From DQ towards DQG, one inequality at a time: ClCO with C–O at 1.4 Å, (9e, 7o)

The model geometry is Cs, with these bond lengths in Å: C–O 1.16; C–Cl 1.77. Angle: Cl–C–O 129°. From there C–O is set to 1.4 Å, the pieces moving rigidly. H is the Coulomb Hamiltonian of 9 electrons in the 7 natural orbitals of a ²A′ CASSCF/cc-pVDZ solution, with 11 inner orbitals (9 a′, 2 a″) kept full. This finite model is defined by its integrals in double precision, and its lower bounds say nothing about the continuum.

Orbitals (Cs labels; main atomic weights):
1 (a′): O 2s
2 (a′): in-plane π(C–O); O 2p 74%, C 2p 22%
3 (a′): σ(C–O); O 2p 59%, C 2s 23%
4 (a″): π(C–O); O 2p 70%, C 2p 29%
5 (a′): in-plane π*(C–O); C 2p 41%, O 2p 26%, C 2s 23%
6 (a″): π*(C–O); C 2p 65%, O 2p 29%
7 (a′): σ*(C–O); C 2p 38%, O 2p 29%

The determinant Φ with occupations |2222100⟩ and unpaired spins up lies at −572.0893 hartree. E is H's lowest doublet eigenvalue, in millihartree (mEh) from there, and −E will be called the correlation energy. Starting from the DQ lower bound, how much does each short violated inequality of type G buy?

Energy bounds are rounded outwards (lower ones down, upper ones up). The gaps and percentages that follow come from the printed numbers.

⟨H⟩ is linear in the one- and two-electron density matrices (the moments), so its minimum under conditions that every state obeys is a lower bound, here certified in interval arithmetic. The minimizing moments are called the optimum. With annihilators a, occupations n = a†a and their total N, ⟨B†B⟩ ≥ 0 for any linear combination B of monomials aa (D), a†a† (Q) or a†a (G). With S_z = S = 1/2, the sum rules are ⟨X(N↑ − 5)⟩ = ⟨X(N↓ − 4)⟩ = ⟨XS₊⟩ = 0 for X = 1 or a†a.

Full CI (250 ²A′ functions) gives a state Ψ with the leading weights |2222100⟩ 0.906, |2220120⟩ 0.027, |2121210⟩ 0.012, |2211210⟩ 0.011, |2211111⟩ 0.0085, |2121111⟩ 0.0059 and occupations 1.998, 1.964, 1.959, 1.892, 1.031, 0.114, 0.043. Ψ proves E ≤ −130.68 and is numerically exact, so a lower bound's gap to that is its own slack. DQ gives E ≥ −647.1, a gap of 395% of the correlation energy, and DQG gives E ≥ −138.73 (6.2%, in 0.7 s). Each step below finds a few monomials that expose a violation in the last optimum, imposes the condition on all their combinations (a small block of its matrix), and minimizes again. Progress is given as a share of the way from DQ to DQG. Moments are uncertified, and those of the DQ optimum include the occupations 1.990, 1.689, 1.758, 1.625, 1.149, 0.421, 0.367.

Step 1. The optimum violates G on orbitals 2 [in-plane π(C–O)], 4 [π(C–O)], 6 [π*(C–O)] and 7 [σ*(C–O)]. Take B₁ = a†₆↑a₄↑, B₂ = a†₄↓a₆↓ and B₃ = a†₂↑a₇↑.
rounded mean of | Ψ | DQ
B₁†B₁ = n₄↑(1−n₆↑) = n₄↑ − n₄↑n₆↑ | 0.935 | 0.761
B₂†B₂ = (1−n₄↓)n₆↓ = n₆↓ − n₄↓n₆↓ | 0.045 | 0.188
B₃†B₃ = (1−n₂↑)n₇↑ = n₇↑ − n₂↑n₇↑ | 0.009 | 0.085
B₁†B₂ = a†₄↑a₆↑a†₄↓a₆↓ = a†₄↑a†₄↓a₆↓a₆↑ | −0.161 | −0.374
B₁†B₃ = a†₄↑a₆↑a†₂↑a₇↑ = −a†₂↑a†₄↑a₇↑a₆↑ | 0.031 | 0.238
B₂†B₃ = a†₆↓a₄↓a†₂↑a₇↑ = −a†₂↑a†₆↓a₇↑a₄↓ | −0.010 | 0.005
For B = B₁ + B₂ − B₃, the last column gives ⟨B†B⟩ = 0.761 + 0.188 + 0.085 − 2×0.374 − 2×0.238 − 2×0.005 = −0.200, against 0.625 in Ψ. Then E ≥ −641.2, up by 5.9, and 1.2% of the way.

Step 2. The optimum violates G on orbitals 2 [in-plane π(C–O)], 4 [π(C–O)], 6 [π*(C–O)] and 7 [σ*(C–O)]. Take B₁ = a†₆↓a₄↓, B₂ = a†₄↑a₆↑ and B₃ = a†₂↑a₇↑.
rounded mean of | Ψ | after step 1
B₁†B₁ = n₄↓(1−n₆↓) = n₄↓ − n₄↓n₆↓ | 0.945 | 0.804
B₂†B₂ = (1−n₄↑)n₆↑ = n₆↑ − n₄↑n₆↑ | 0.055 | 0.181
B₃†B₃ = (1−n₂↑)n₇↑ = n₇↑ − n₂↑n₇↑ | 0.009 | 0.090
B₁†B₂ = a†₄↓a₆↓a†₄↑a₆↑ = a†₄↑a†₄↓a₆↓a₆↑ | −0.161 | −0.308
B₁†B₃ = a†₄↓a₆↓a†₂↑a₇↑ = −a†₂↑a†₄↓a₇↑a₆↓ | 0.046 | 0.262
B₂†B₃ = a†₆↑a₄↑a†₂↑a₇↑ = −a†₂↑a†₆↑a₇↑a₄↑ | −0.017 | 0.031
For B = B₁ + 2B₂ − 2B₃, the last column gives ⟨B†B⟩ = 0.804 + 4×0.181 + 4×0.090 − 4×0.308 − 4×0.262 − 8×0.031 = −0.640, against 0.509 in Ψ. Then E ≥ −638.1, up by 3.1, and 1.8% of the way.

Step 3. The optimum violates G on orbitals 5 [in-plane π*(C–O)], 6 [π*(C–O)] and 7 [σ*(C–O)]. Take B₁ = a†₅↑a₆↓ and B₂ = a†₆↑a₇↓.
rounded mean of | Ψ | after step 2
B₁†B₁ = (1−n₅↑)n₆↓ = n₆↓ − n₅↑n₆↓ | 0.002 | −0.003
B₂†B₂ = (1−n₆↑)n₇↓ = n₇↓ − n₆↑n₇↓ | 0.012 | −0.018
B₁†B₂ = a†₆↓a₅↑a†₆↑a₇↓ = −a†₆↑a†₆↓a₇↓a₅↑ | 0.000 | 0.062
The last column's −0.018 for B₂ is already impossible, and the cross term makes it worse. For B = B₁ − B₂, ⟨B†B⟩ = −0.003 − 0.018 − 2×0.062 = −0.145, against 0.014 in Ψ. Then E ≥ −636.9, up by 1.2, and 2.0% of the way.

Step 4. The optimum violates G on orbitals 2 [in-plane π(C–O)], 3 [σ(C–O)], 4 [π(C–O)], 5 [in-plane π*(C–O)], 6 [π*(C–O)] and 7 [σ*(C–O)]. Take B₁ = a†₅↓a₂↓, B₂ = a†₄↑a₆↑ and B₃ = a†₃↓a₇↓.
rounded mean of | Ψ | after step 3
B₁†B₁ = n₂↓(1−n₅↓) = n₂↓ − n₂↓n₅↓ | 0.956 | 0.763
B₂†B₂ = (1−n₄↑)n₆↑ = n₆↑ − n₄↑n₆↑ | 0.055 | 0.176
B₃†B₃ = (1−n₃↓)n₇↓ = n₇↓ − n₃↓n₇↓ | 0.012 | 0.164
B₁†B₂ = a†₂↓a₅↓a†₄↑a₆↑ = a†₂↓a†₄↑a₆↑a₅↓ | −0.088 | −0.274
B₁†B₃ = a†₂↓a₅↓a†₃↓a₇↓ = a†₂↓a†₃↓a₇↓a₅↓ | −0.045 | −0.335
B₂†B₃ = a†₆↑a₄↑a†₃↓a₇↓ = −a†₃↓a†₆↑a₇↓a₄↑ | 0.012 | −0.018
For B = B₁ + B₂ + B₃, the last column gives ⟨B†B⟩ = 0.763 + 0.176 + 0.164 − 2×0.274 − 2×0.335 − 2×0.018 = −0.151, against 0.781 in Ψ. Then E ≥ −632.3, up by 4.6, and 2.9% of the way.

Step 5. The optimum violates G on orbitals 2 [in-plane π(C–O)], 5 [in-plane π*(C–O)] and 7 [σ*(C–O)]. Take B₁ = a†₂↑a₅↓ and B₂ = a†₇↑a₅↓.
rounded mean of | Ψ | after step 4
B₁†B₁ = (1−n₂↑)n₅↓ = n₅↓ − n₂↑n₅↓ | 0.003 | 0.061
B₂†B₂ = n₅↓(1−n₇↑) = n₅↓ − n₅↓n₇↑ | 0.031 | 0.048
B₁†B₂ = −n₅↓a†₇↑a₂↑ | 0.001 | 0.104
In the last column the cross term's size exceeds the Cauchy–Schwarz limit √(0.061×0.048) = 0.054. For B = B₁ − B₂, ⟨B†B⟩ = 0.061 + 0.048 − 2×0.104 = −0.099, against 0.032 in Ψ. Then E ≥ −631.6, up by 0.7, and 3.0% of the way.

Step 6. The optimum violates G on orbitals 3 [σ(C–O)], 5 [in-plane π*(C–O)] and 7 [σ*(C–O)]. Take B₁ = a†₃↑a₇↓ and B₂ = a†₅↑a₇↓.
rounded mean of | Ψ | after step 5
B₁†B₁ = (1−n₃↑)n₇↓ = n₇↓ − n₃↑n₇↓ | 0.005 | 0.068
B₂†B₂ = (1−n₅↑)n₇↓ = n₇↓ − n₅↑n₇↓ | 0.001 | −0.001
B₁†B₂ = −n₇↓a†₅↑a₃↑ | 0.002 | 0.056
The last column's −0.001 for B₂ is already impossible, and the cross term makes it worse. For B = B₁ − B₂, ⟨B†B⟩ = 0.068 − 0.001 − 2×0.056 = −0.045, against 0.002 in Ψ. Then E ≥ −631.1, up by 0.5, and 3.1% of the way.

Step 7. The optimum violates G on orbitals 2 [in-plane π(C–O)], 3 [σ(C–O)], 4 [π(C–O)], 5 [in-plane π*(C–O)], 6 [π*(C–O)] and 7 [σ*(C–O)]. Take B₁ = a†₅↓a₃↓, B₂ = a†₄↑a₆↑ and B₃ = a†₂↓a₇↓.
rounded mean of | Ψ | after step 6
B₁†B₁ = n₃↓(1−n₅↓) = n₃↓ − n₃↓n₅↓ | 0.952 | 0.713
B₂†B₂ = (1−n₄↑)n₆↑ = n₆↑ − n₄↑n₆↑ | 0.055 | 0.178
B₃†B₃ = (1−n₂↓)n₇↓ = n₇↓ − n₂↓n₇↓ | 0.009 | 0.136
B₁†B₂ = a†₃↓a₅↓a†₄↑a₆↑ = a†₃↓a†₄↑a₆↑a₅↓ | −0.085 | −0.237
B₁†B₃ = a†₃↓a₅↓a†₂↓a₇↓ = −a†₂↓a†₃↓a₇↓a₅↓ | 0.045 | 0.291
B₂†B₃ = a†₆↑a₄↑a†₂↓a₇↓ = −a†₂↓a†₆↑a₇↓a₄↑ | −0.011 | 0.022
For B = B₁ + B₂ − 2B₃, the last column gives ⟨B†B⟩ = 0.713 + 0.178 + 4×0.136 − 2×0.237 − 4×0.291 − 4×0.022 = −0.291, against 0.737 in Ψ. Then E ≥ −629.1, up by 2.0, and 3.5% of the way.

Step 8. The optimum violates G on orbitals 1 [O 2s], 6 [π*(C–O)] and 7 [σ*(C–O)]. Take B₁ = a†₁↑a₆↓ and B₂ = a†₆↑a₇↓.
rounded mean of | Ψ | after step 7
B₁†B₁ = (1−n₁↑)n₆↓ = n₆↓ − n₁↑n₆↓ | 0.001 | 0.003
B₂†B₂ = (1−n₆↑)n₇↓ = n₇↓ − n₆↑n₇↓ | 0.012 | 0.002
B₁†B₂ = a†₆↓a₁↑a†₆↑a₇↓ = −a†₆↑a†₆↓a₇↓a₁↑ | 0.000 | 0.029
In the last column the cross term's size exceeds the Cauchy–Schwarz limit √(0.003×0.002) = 0.002. For B = B₁ − B₂, ⟨B†B⟩ = 0.003 + 0.002 − 2×0.029 = −0.053, against 0.013 in Ψ. Then E ≥ −628.8, up by 0.3, and 3.6% of the way.

Step 9. The optimum violates G on orbitals 3 [σ(C–O)], 4 [π(C–O)], 5 [in-plane π*(C–O)], 6 [π*(C–O)] and 7 [σ*(C–O)]. Take B₁ = a†₇↑a₄↓, B₂ = a†₃↑a₆↓ and B₃ = a†₅↑a₆↓.
rounded mean of | Ψ | after step 8
B₁†B₁ = n₄↓(1−n₇↑) = n₄↓ − n₄↓n₇↑ | 0.933 | 0.775
B₂†B₂ = (1−n₃↑)n₆↓ = n₆↓ − n₃↑n₆↓ | 0.005 | 0.054
B₃†B₃ = (1−n₅↑)n₆↓ = n₆↓ − n₅↑n₆↓ | 0.002 | 0.034
B₁†B₂ = a†₄↓a₇↑a†₃↑a₆↓ = a†₃↑a†₄↓a₇↑a₆↓ | 0.053 | 0.223
B₁†B₃ = a†₄↓a₇↑a†₅↑a₆↓ = −a†₄↓a†₅↑a₇↑a₆↓ | 0.020 | 0.185
B₂†B₃ = −n₆↓a†₅↑a₃↑ | 0.000 | 0.016
For B = B₁ − 2B₂ − 2B₃, the last column gives ⟨B†B⟩ = 0.775 + 4×0.054 + 4×0.034 − 4×0.223 − 4×0.185 + 8×0.016 = −0.377, against 0.669 in Ψ. Then E ≥ −627.8, up by 1.0, and 3.8% of the way.

Step 10. The optimum violates G on orbitals 3 [σ(C–O)], 6 [π*(C–O)] and 7 [σ*(C–O)]. Take B₁ = a†₃↑a₆↓ and B₂ = a†₆↑a₇↓.
rounded mean of | Ψ | after step 9
B₁†B₁ = (1−n₃↑)n₆↓ = n₆↓ − n₃↑n₆↓ | 0.005 | 0.059
B₂†B₂ = (1−n₆↑)n₇↓ = n₇↓ − n₆↑n₇↓ | 0.012 | 0.006
B₁†B₂ = a†₆↓a₃↑a†₆↑a₇↓ = −a†₆↑a†₆↓a₇↓a₃↑ | 0.000 | −0.049
In the last column the cross term's size exceeds the Cauchy–Schwarz limit √(0.059×0.006) = 0.019. For B = B₁ + B₂, ⟨B†B⟩ = 0.059 + 0.006 − 2×0.049 = −0.033, against 0.017 in Ψ. Then E ≥ −627.6, up by 0.2, and 3.8% of the way.

Some later steps, taken in the same way:
step | type | the block's lowest eigenvalue | E ≥ | of the way | gap over −E
15 | G | −0.040 | −623.5 | 4.6% | 377%
20 | G | −0.036 | −618.9 | 5.5% | 374%
30 | G | −0.022 | −614.4 | 6.4% | 370%
40 | G | −0.022 | −609.9 | 7.3% | 367%

At step 10, withdrawing the block of step 1, 2, 3, 4, 5, 6, 7, 8, 9 or 10 would cost 5.8, 5.0, 0.8, 3.3, 0.5, 0.7, 1.6, 0.2, 1.0 or 0.2 mEh. After step 40, the whole matrix still has an eigenvalue of −0.96 in G.